Is Seidl's plan optimal for four electrons with a softened Coulomb repulsion?

On a continuous line, the unit cells from x = 0 to 7 have constant densities ρ = A 0.3, B 0.3, C 0.3, D 0.4, E 0.9, F 0.9, G 0.9. Pairs at distance d repel with w = 1/√(d² + 1). V is the least mean repulsion of any plan, a joint distribution of the 4 positions with density ρ.

Bounds on V are rounded outwards (lower ones down, upper ones up), and percentages come from the printed numbers. Numbers after “at least” are rounded down, and those after “within” up, as is the constant κ.

With ∫xρ = 17.6 and ∫x²ρ ≈ 91.333, the mean d² of a pair is at most about (2/3)(91.333 − 309.76/4) = 9.262, which would need a fixed centre of mass. As w is falling and convex in d², V ≥ 1.872.

The running totals of ρ are 0.3, 0.6, 0.9, 1.3, 2.2, 3.1, 4. Seidl's plan puts particles where they reach t, t + 1, t + 2 and t + 3, for t uniform in (0, 1), moving linearly through
t | positions | repulsion, at the unrounded positions
0 | 0, 3.25, 4.78, 5.89 | 2.237
0.1 | 0.33, 3.5, 4.89, 6 | 2.314
0.2 | 0.67, 3.75, 5, 6.11 | 2.398
0.3 | 1, 4, 5.11, 6.22 | 2.489
0.6 | 2, 4.33, 5.44, 6.56 | 2.635
0.9 | 3, 4.67, 5.78, 6.89 | 2.851
1 | 3.25, 4.78, 5.89, 7 | 2.908
Integrating over t gives V ≤ 2.58324. The plan would be optimal if w were convex in d, but w is concave below d ≈ 0.707. The tangent at d = 1.28 stays under w down to 0, and using it on that stretch makes w convex and gives V ≥ 2.57822. The two differ because neighbours come within 1.12.

A plan on cell centres becomes a continuous one, with the same distances, when all particles slide together across their cells. This one gives V ≤ 2.675:
probability | cells | d | repulsion, rounded
0.1 | ADEF | 3, 4, 5, 1, 2, 1 | 0.31623 + 0.24254 + 0.19612 + 0.70711 + 0.44721 + 0.70711 = 2.61632
0.1 | ADEG | 3, 4, 6, 1, 3, 2 | 0.31623 + 0.24254 + 0.16440 + 0.70711 + 0.31623 + 0.44721 = 2.19372
0.1 | ADFG | 3, 5, 6, 2, 3, 1 | 0.31623 + 0.19612 + 0.16440 + 0.44721 + 0.31623 + 0.70711 = 2.14730
0.3 | BEFG | 3, 4, 5, 1, 2, 1 | 0.31623 + 0.24254 + 0.19612 + 0.70711 + 0.44721 + 0.70711 = 2.61632
0.3 | CEFG | 2, 3, 4, 1, 2, 1 | 0.44721 + 0.31623 + 0.24254 + 0.70711 + 0.44721 + 0.70711 = 2.86741
0.1 | DEFG | 1, 2, 3, 1, 2, 1 | 0.70711 + 0.44721 + 0.31623 + 0.70711 + 0.44721 + 0.70711 = 3.33198

For a lower bound, take any plan and round each coordinate up or down at random, independently and without bias, to a mesh of spacing h. That adds a variance of h²/6 on average, so if w″ ≤ κ the repulsion rises by at most κh²/6 for each pair, or κh² in all. Here w″ peaks at d² = 1.5, and κ = 0.203 suffices. Whatever the plan, each cell's weight goes equally to its ends, giving node occupations m. So for any potential u on the nodes, the rounded plan costs at least the mesh bound, Σmu + min(repulsion − Σu), minimized over all their configurations. For h = 1, with an optimal u rounded:
x = 0, 1, 2, 3, 4, 5, 6, 7: m = 0.15, 0.3, 0.3, 0.35, 0.65, 0.9, 0.9, 0.45; u = 0, 0.152, 0.403, 0.783, 1.1, 1.231, 1.157, 0.72
Rounded down, Σmu is 3.6287 and the minimum is −1.0239, with particles at 2, 4, 5 and 7.

Finer meshes, with upper bounds from sliding plans across cells of side h (the best of which stands for V in gap/V), give
h | nodes | mesh bound | κh², rounded up | V ≥ | V ≤ | gap/V | time
1 | 8 | 2.604 | 0.203 | 2.401 | 2.675 | 11% | 0.02 s
1/2 | 15 | 2.587 | 0.051 | 2.536 | 2.615 | 3.1% | 0.02 s
1/4 | 29 | 2.5846 | 0.0127 | 2.5719 | 2.5913 | 0.75% | 0.06 s
1/8 | 57 | 2.5836 | 0.0032 | 2.5804 | 2.5847 | 0.17% | 0.4 s
1/16 | 113 | 2.58331 | 0.00080 | 2.58251 | 2.58372 | 0.047% | 4 s

The best of these bounds are 2.58251 ≤ V ≤ 2.58324, so Seidl's plan is within 0.029%, but not proved optimal. Changing the range in w = 1/√(d² + s), and taking the better of the mesh h = 1/8 and the bounds from Seidl's plan:
s | V ≥ | V ≤ | Seidl's plan | which is
0.25 | 2.9396 | 2.9397 | 2.9397 | optimal, as the tangent at d = 0.64 leaves w unchanged at all its distances
2.25 | 2.235645 | 2.237530 | 2.237719 | too high by at least 0.0084%
9 | 1.52879 | 1.52922 | 1.53559 | too high by at least 0.41%